How small can Ni²⁴⁺ be?

Ni²⁴⁺ (beryllium-like nickel) has 4 electrons and a fixed nucleus, with H = Σᵢ(−½∇ᵢ² − 28/rᵢ) + W (continuum, nonrelativistic, atomic units), where W sums 1/rᵢⱼ over 6 pairs. What do bounds on energies prove about ⟨Σrᵢ⟩, ⟨Σrᵢ²⟩ and ⟨Σ1/rᵢ²⟩ in an exact ground state, of energy E?

Bounds are rounded outwards (lower ones down, upper ones up), as are the two percentages that pin ⟨Σ1/rᵢ²⟩. The gap and percentages come from the printed numbers.

The Hartree–Fock determinant 1s² 2s² ¹S gives E ≤ −936.8. So for an observable A and any number t, a lower bound L on H + tA gives, in the ground state, t⟨A⟩ ≥ L − E ≥ L + 936.8. Smearing the 4 electrons to Gaussians of width s lowers their repulsion, and their difference from a screening charge (charges q shaped like exp(−r²/a²)) has a positive Coulomb energy. Dropping that square gives Onsager's inequality W ≥ Σᵢu(rᵢ) − D, with u(r) = maxₛ[Σq erf(r/√(a² + s²))/r − 1/(√(2π)s)] and D = ΣΣqq′/√(π(a² + a′²)). That leaves independent electrons, whose lowest levels we add up. At t = 0, (q, a) = (1.83, 0.062), (2.11, 0.22) gives D ≤ 48.69 (the unrounded sum of self-energies near 21.5, 8.07 and a cross term near 19.1). At a few radii, with one term for each Gaussian and the smeared electron's self-energy last, adding the terms as rounded:

r | best s | u(r) | screened charge 28 − ru
0.05 | 0.052 | 22.6 + 10.4 − 7.7 = 25.3 | 26.7
0.1 | 0.075 | 15.6 + 9.6 − 5.3 = 19.9 | 26.0
0.2 | 0.13 | 8.7 + 7.7 − 3.1 = 13.3 | 25.3
0.5 | 0.31 | 3.57 + 3.95 − 1.29 = 6.23 | 24.9

Lower bounds on the filled levels of −½∇² − 28/r + u are 1s² −367.21, 2s² −84.49, so E ≥ −903.40 − 48.69 ≥ −952.1. That gap, 15.3 or 1.6% of the upper bound's size, gets divided by t, so t can't be small, while a large t distorts the atom.

The virial theorem puts the kinetic energy at T ≤ 952.1. Hardy's inequality gives ⟨Σ1/rᵢ²⟩ ≤ 8T ≤ 7617. Filling oscillator shells, 2 × 1.5 + 2 × 2.5 = 8, gives ⟨Σrᵢ²⟩ ≥ 8²/2T ≥ 0.033. Filling hydrogenic ones gives ⟨Σ1/rᵢ⟩ ≤ 2√((2/2 + 2/8)T) ≤ 69, so ⟨Σrᵢ⟩ ≥ 4²/69 ≥ 0.231. Adding tA to the one-electron potential, and refitting the screening, gives, around the best t:

A | t | L | ⟨A⟩
Σ1/rᵢ² | −0.015 | −1008.2 | ≤ 4760
Σ1/rᵢ² | −0.03 | −1074.1 | ≤ 4577
Σ1/rᵢ² | −0.07 | −1332.6 | ≤ 5655
Σ1/rᵢ² | 0.015 | −903.7 | ≥ 2206
Σ1/rᵢ² | 0.03 | −864.1 | ≥ 2423
Σ1/rᵢ² | 0.07 | −778.8 | ≥ 2257
Σrᵢ | 150 | −879.8 | ≥ 0.380
Σrᵢ | 300 | −816.5 | ≥ 0.401
Σrᵢ | 700 | −662.1 | ≥ 0.392
Σrᵢ² | 500 | −909.7 | ≥ 0.054
Σrᵢ² | 1000 | −878.3 | ≥ 0.058
Σrᵢ² | 2000 | −825.1 | ≥ 0.055

With the term 1000r², (q, a) = (1.8, 0.06), (2.15, 0.15) gives D ≤ 60.87 and, per electron, the lower bounds 1s² −359.09, 2p² −49.62, so H + tA ≥ −817.42 − 60.87 ≥ −878.3. Hence ⟨Σrᵢ²⟩ ≥ (−878.3 + 936.8)/1000 ≥ 0.058. Compared with t = 0, this filling has 2 more in 2p, with 2 fewer in 2s.

With the term 300r, (q, a) = (1.9, 0.06), (2.08, 0.16) gives D ≤ 60.89 and, per electron, the lower bounds 1s² −346.88, 2p² −30.88, so H + tA ≥ −755.52 − 60.89 ≥ −816.5. Hence ⟨Σrᵢ⟩ ≥ (−816.5 + 936.8)/300 ≥ 0.401.

The term −0.03/r² lowers the effective l of s states to √(¼ − 0.06) − ½ = −0.064. Then (q, a) = (1.83, 0.055), (2.13, 0.21) gives D ≤ 53.18 and, per electron, the lower bounds 1s² −420.29, 2s² −90.16, so H + tA ≥ −1020.90 − 53.18 ≥ −1074.1. Hence ⟨Σ1/rᵢ²⟩ ≤ (−1074.1 + 936.8)/(−0.03) ≤ 4577.

For comparison, per electron in the determinant's (not canonical) orbitals:

subshell | ⟨1/r²⟩ | ⟨r⟩ | ⟨r²⟩
1s | 1534 | 0.0544 | 0.00396
2s | 174 | 0.227 | 0.0600
sum over all 4 | 3416 | 0.563 | 0.128

So ⟨Σ1/rᵢ²⟩, of which 1s supplies 90%, is pinned between 70% and 134% of the determinant's value. The bound on ⟨Σrᵢ⟩ reaches 71% (from T alone, 41%), and that on ⟨Σrᵢ²⟩, of which 2s supplies 94%, reaches 45% (from T alone, 26%). Neither gets an upper bound, since for t < 0 the energy is unbounded below.